Rydberg blockade on a 22-site patch of the triangular lattice, at detuning Δ = 0

22 atoms sit on a triangular grid of spacing 1 (dots are empty):
   .   1   2   3   4   .   5
 .   6   7   8   9  10  11
  12  13  14  15  16  17   .
18   .  19  20  21  22   .
A radius of 1.3 blockades 45 pairs. No such pair may be doubly excited. In units of half the Rabi frequency, H = −Σ σˣᵢ − Δk on the allowed configurations, where k counts excited atoms and Δ = 0. Bound the lowest energy E₀.

Bounds, including those on Hψ/ψ, ⟨k⟩ and the cliques' levels, are rounded outwards (lower ones down, upper ones up). Widths come from the printed bounds.

Keeping the blockade only inside the cliques {1,6,7}, {2,3,8}, {4,9,10}, {5,11}, {12,18}, {13,14,19}, {15,20,21}, {16,17,22} enlarges the space, which can only lower the energy. Each clique is then a superatom whose drive grows as √size, with lowest level −√3 > −1.733 and −√2 > −1.415, so E₀ ≥ −6×1.733 − 2×1.415 = −13.228.

Off-diagonal elements are ≤ 0, so E₀ ≥ min Hψ/ψ for any ψ > 0 (Barta). The N(k) configurations with k excitations leave at most F(k) atoms free to be excited. Take ψ = 0.58ᵏ. Then Hψ/ψ (last column) is lowest for an excited set that leaves the most free:
k | N | such a set | its free atoms | F | −k/0.58 − 0.58F ≥
0 | 1 | {} | {1…22} | 22 | −12.76
1 | 22 | {5} | {1,2,3,4,6…10,12…22} | 20 | −13.33
2 | 186 | {5,18} | {1,2,3,4,6…10,13…17,19,20,21,22} | 18 | −13.89
3 | 780 | {1,5,18} | {3,4,8,9,10,13…17,19,20,21,22} | 14 | −13.3
4 | 1750 | {1,5,13,18} | {3,4,8,9,10,15,16,17,20,21,22} | 11 | −13.28
5 | 2104 | {1,5,13,18,20} | {3,4,8,9,10,16,17,22} | 8 | −13.27
6 | 1272 | {1,3,5,10,18,22} | {13,14,15,19,20} | 5 | −13.25
7 | 326 | {1,4,5,8,13,18,20} | {16,17,22} | 3 | −13.81
8 | 25 | {1,3,5,10,12,15,19,22} | {} | 0 | −13.8
So this ψ gives E₀ ≥ −13.89. From above, ψ = 0.55ᵏ weights the rows by N×0.3025ᵏ ≈ 1, 6.66, 17.0, 21.6, 14.7, 5.33, 0.975, 0.0756, 0.00175. The unrounded weights give ⟨k⟩ ≥ 2.9289, so E₀ ≤ −(2/0.55)⟨k⟩ ≤ −10.65.

Now let ψ be any function of k. Barta gives E₀ ≥ −13.37 if every ratio r(k) = ψ(k+1)/ψ(k) has F(k)r(k) ≤ 13.37 − k/r(k−1). Rounding each down:
  r(0) = 13.37/22 → 0.607
  r(1) = (13.37 − 1/0.607)/20 → 0.586
  r(2) = (13.37 − 2/0.586)/18 → 0.553
  r(3) = (13.37 − 3/0.553)/14 → 0.567
  r(4) = (13.37 − 4/0.567)/11 → 0.574
  r(5) = (13.37 − 5/0.574)/8 → 0.582
  r(6) = (13.37 − 6/0.582)/5 → 0.612
  r(7) = (13.37 − 7/0.612)/3 → 0.644
and finally 13.37 − 8/0.644 ≈ 0.95 ≥ 0. This is a tridiagonal eigenproblem with squared off-diagonals (k+1)F(k) = 22, 40, 54, 56, 55, 48, 35, 24. Rayleigh's upper bound replaces F(k) by its mean (k+1)N(k+1)/N(k), giving 22, 2²×186/22 ≈ 33.8, 3²×780/186 ≈ 37.7, 4²×1750/780 ≈ 35.9, 5²×2104/1750 ≈ 30.1, 6²×1272/2104 ≈ 21.8, 7²×326/1272 ≈ 12.6, 8²×25/326 ≈ 4.91.

Or each excited atom brings its own factor:
atoms | neighbours | factor | true occupation ≈
5, 18 | 5: {11} | 0.81 | 0.37
1, 22 | 1: {2,6,7} | 0.59 | 0.19
4, 19 | 4: {3,9,10} | 0.6 | 0.21
11, 12 | 11: {5,10,17} | 0.59 | 0.10
2, 21 | 2: {1,3,7,8} | 0.56 | 0.13
3, 20 | 3: {2,4,8,9} | 0.58 | 0.12
6, 17 | 6: {1,7,12,13} | 0.56 | 0.14
10, 13 | 10: {4,9,11,16,17} | 0.58 | 0.10
7, 16 | 7: {1,2,6,8,13,14} | 0.58 | 0.06
8, 15 | 8: {2,3,7,9,14,15} | 0.59 | 0.10
9, 14 | 9: {3,4,8,10,15,16} | 0.55 | 0.06
Of the 6466 configurations, none is worse than the first of these three:
  {2,5,6,9,14,17,18,21} excited, none free: −4/0.56 − 2/0.81 − 2/0.55 ≥ −13.249
  {1,4,5,8,12,17,19,21} excited, none free: −3/0.59 − 2/0.6 − 1/0.81 − 2/0.56 ≥ −13.225
  none excited, all free: −6×0.59 − 4×0.56 − 6×0.58 − 2×0.6 − 2×0.81 − 2×0.55 ≥ −13.180
So E₀ ≥ −13.249, against −13.89 with one factor.

Barta's and Rayleigh's bounds, each optimized separately, with parameters counted after symmetry and widths relative to the 10.9575 that driving provably gains:
  ψ(k), from the two tridiagonal eigenvalues (8 parameters): [−13.3635, −10.6703], 25%
  a factor per excited atom (11 parameters): [−13.1838, −10.9082], 21%
  × a function of k (18 parameters, 0.1 s): [−12.2697, −10.9152], 12%
  × a factor per free atom (28 parameters, 0.4 s): [−11.2047, −10.9544], 2.3%
  × pair factors at distance 2 in the blockade graph (54 parameters, 3 s): [−11.1016, −10.9556], 1.3%
  eigenvector (all 6466 configurations): [−10.9576, −10.9575]

Elsewhere ψ(k) gives [−4.92, −4.41] at Δ = −4, [−23.36, −19.29] at Δ = 2 and [−161.19, −160.24] at Δ = 20. For large Δ the ends approach −8Δ − 24/Δ and −8Δ − 4.91/Δ.